Weighted cluster bounds for the spinless t–V model on the hyperhoneycomb lattice at n = 1/2

Spinless fermions move on an infinite three-dimensional lattice with sites A, B, C and D in each cell. Each cell's bonds, with the far end's cell offset in brackets, are of two types:
  α (zigzag chains): A–B, C–D, B–A(1,0,0), D–C(0,1,0)
  β (between chains): B–C, D–A(0,0,1)
Each site has three bonds.

  H = Σ_bonds [−t T_ij + V q_i q_j],

with T_ij = c†_i c_j + h.c. and q_i = n_i − ½. Here t = 1 and V = 1. There are n = 1/2 fermions per site, or 2 per cell, and e is the ground-state energy per site. How well do clusters of 2 to 14 sites bound e from below?

Bounds are rounded outwards (lower ones down, upper ones up). Unless stated otherwise, gaps and percentages come from the printed numbers.

Single bonds. First write H as a sum of two-site operators h.
  α, 4 per cell: h = −T_12 + q_1 q_2. With N = 0 to 2 fermions the lowest levels are 0.25, −1.25 and 0.25.
  β, 2 per cell: the same h as α.
The minima add, so e ≥ [4 × (−1.25) + 2 × (−1.25)]/4 = −1.8750.

Upper bounds come from trial states. Uncorrelated sites, filled at random, have energy 0. A Hartree–Fock state (densities that differ by up to 0.33 on equivalent sites) gives e ≤ −0.8719. Separate rods holding 5/6 of the bonds, in matrix-product states of bond dimension 50, give e ≤ −0.8075. A gap is the distance from a lower bound to −0.8719, relative to the energy 0.8719 gained over the uncorrelated sites.

Anderson's clusters. Averaging a ground state over the lattice's symmetries keeps its energy and gives equivalent terms equal means. All sites are equivalent. So if a cluster operator h has the same total coefficient, for each type of term, as one cell of H, then 4e = ⟨h⟩, which is at least the lowest level λ of h over all sectors of particle number. Particle–hole symmetry makes a chemical potential unnecessary. A cluster's means refer to the lowest state of h, or to a mixture if there are several. The table gives the lower bound on e when each total is shared equally, and when the shares are optimized. Sites are named by position, so B100 is site B of cell (1,0,0).
row | sites | shape | bonds | largest sector | equal weights | optimized | gap | seconds
(a) | A000 B000 C000 | path | 1α 1β | 3 | −1.3561 | −1.3561 | 56% | <0.1
(b) | A000 B000 C000 A100 | star | 2α 1β | 6 | −1.0264 | −1.0264 | 18% | <0.1
(c) | B000 C000 D000 B010 C010 | path | 2α 2β | 10 | −1.1841 | −1.1841 | 36% | <0.1
(d) | A000 B000 C000 D000 A100 | tree | 3α 1β | 10 | −1.1190 | −1.0200 | 17% | <0.1
(e) | B001 C100 D100 A101 B101 C110 | tree | 4α 1β | 20 | −1.0122 | −1.0122 | 16% | <0.1
(f) | A000 B000 C000 D000 A010 B010 C010 | path | 4α 2β | 35 | −1.1969 | −1.1582 | 33% | <0.1
(g) | B001 C001 C100 D100 A101 B101 C110 | tree | 4α 2β | 35 | −1.1414 | −1.0102 | 16% | <0.1
(h) | B001 C001 C100 D100 A101 B101 C101 C110 | tree | 4α 3β | 70 | −1.1040 | −1.0073 | 16% | <0.1
(i) | A001 B001 C001 C100 D100 A101 B101 C110 | tree | 5α 2β | 70 | −1.0583 | −0.9922 | 14% | 0.1
(j) | A000 B000 C000 D000 A010 B010 C010 A100 A110 | tree | 6α 2β | 126 | −1.0316 | −1.0199 | 17% | <0.1
(k) | B000 C000 D000 A001 A010 B010 C010 D010 A110 | tree | 5α 3β | 126 | −1.1201 | −0.9912 | 14% | 0.2
(l) | B000 C000 D000 A001 B001 A100 B100 C100 D100 A101 | 10-ring | 6α 4β | 252 | −1.1551 | −1.1506 | 32% | 0.1
(m) | B011 D100 A110 B110 C110 D110 A111 B111 C120 A210 | tree | 7α 2β | 252 | −1.0242 | −0.9874 | 13% | 0.2
(n) | B000 C000 D000 B010 C010 A100 B100 C100 D100 A110 B110 C110 | 12-ring | 8α 4β | 924 | −1.1073 | −1.1073 | 27% | 0.1
(o) | B001 B011 C100 D100 A101 B101 B110 C110 D110 A111 B111 C120 | tree | 8α 3β | 924 | −1.0639 | −0.9808 | 12% | 0.5
(p) | B000 C000 D000 A001 B010 C010 A100 B100 C100 D100 A101 A110 B110 C110 | 12-ring, two dangling sites | 8α 6β | 3432 | −1.0629 | −1.0181 | 17% | 2
(q) | B001 B011 C100 D100 A101 B101 A110 B110 C110 D110 A111 B111 C120 A210 | tree | 10α 3β | 3432 | −0.9944 | −0.9532 | 9.3% | 2
With equal weights (c), (d), (f), (g), (h), (i), (j), (k), (l), (m), (n), (o) and (p) each lose to some smaller cluster. Optimized, (i) with 8 sites beats every equal-weight row. At equal size, optimized (m) beats (l), (o) beats (n) and (q) beats (p) despite having fewer bonds.

Number the sites as listed, from 1. Row (d) has bonds α 12 25 34, β 23. Its optimized weights round to
  h = −3.87(T_12 + T_25)/2 − 0.13 T_34 − 2 T_23 + 4.15(q_1 q_2 + q_2 q_5)/2 − 0.15 q_3 q_4 + 2 q_2 q_3.
With 0, 1, 2, … fermions the lowest levels are about 1.50, −4.082, −4.080, −4.080, −4.082, 1.50. The proved minimum gives e ≥ −4.0822/4 ≥ −1.0206. A separate certificate, not shown, has less rounded coefficients, and its own minimum over all particle numbers gives −1.0200.

Row (k) has bonds α 23 37 56 69 78, β 12 34 67. In its certificate, h is the sum over rows of the coefficient times the average of the operators.
operators | equal share | mean at equal shares (uncertified) | optimized coefficient, rounded
T_ij on α bonds, total −4:
  T_23 | 1/5 | 0.42 | −0.89
  T_37 | 1/5 | 0.36 | −1.18
  T_56, T_69 | 2/5 | 0.67 | −1.71
  T_78 | 1/5 | 0.88 | −0.22
T_ij on β bonds, total −2:
  T_12 | 1/3 | 0.89 | −0.03
  T_34 | 1/3 | 0.81 | −0.84
  T_67 | 1/3 | 0.25 | −1.13
q_i q_j on α bonds, total 4:
  q_2 q_3 | 1/5 | −0.07 | 0.91
  q_3 q_7 | 1/5 | −0.06 | 1.62
  q_5 q_6, q_6 q_9 | 2/5 | −0.14 | 1.67
  q_7 q_8 | 1/5 | −0.21 | −0.2
q_i q_j on β bonds, total 2:
  q_1 q_2 | 1/3 | −0.21 | −0.03
  q_3 q_4 | 1/3 | −0.18 | 0.71
  q_6 q_7 | 1/3 | −0.04 | 1.32
The levels are about 1.50, −1.89, −3.930, −3.962, −3.965, −3.965, −3.962, −3.930, −1.89, 1.50. The proved minimum gives e ≥ −3.9651/4 ≥ −0.9913. A separate certificate with less rounded coefficients gives −0.9912. Equal weights let ⟨T_12⟩ exceed ⟨T_67⟩ by 0.64, and the optimum brings both to about 0.52.

Reweighting (k) gains 0.1289, or 52% of its gap at equal weights. By the unrounded bounds of separate runs, reweighting only T_ij gives 90% of that gain and only q_i q_j gives 78%.

The gap 0.1193 of (k) splits among the terms of H by the difference of their uncertified means:
term | coefficient per site | mean in the bound | in the best trial state | part of the gap
T_ij on α bonds | −1 | 0.56857 | 0.48919 | 0.0794
T_ij on β bonds | −0.5 | 0.51604 | 0.50140 | 0.0073
q_i q_j on α bonds | 1 | −0.11453 | −0.08705 | 0.0275
q_i q_j on β bonds | 0.5 | −0.10002 | −0.09008 | 0.0050
These approximate parts add up to 0.1192.

Result: −0.9532 ≤ e ≤ −0.8719, a gap of 9.3%. The lower bound comes from row (q), by a separate certificate that is not shown.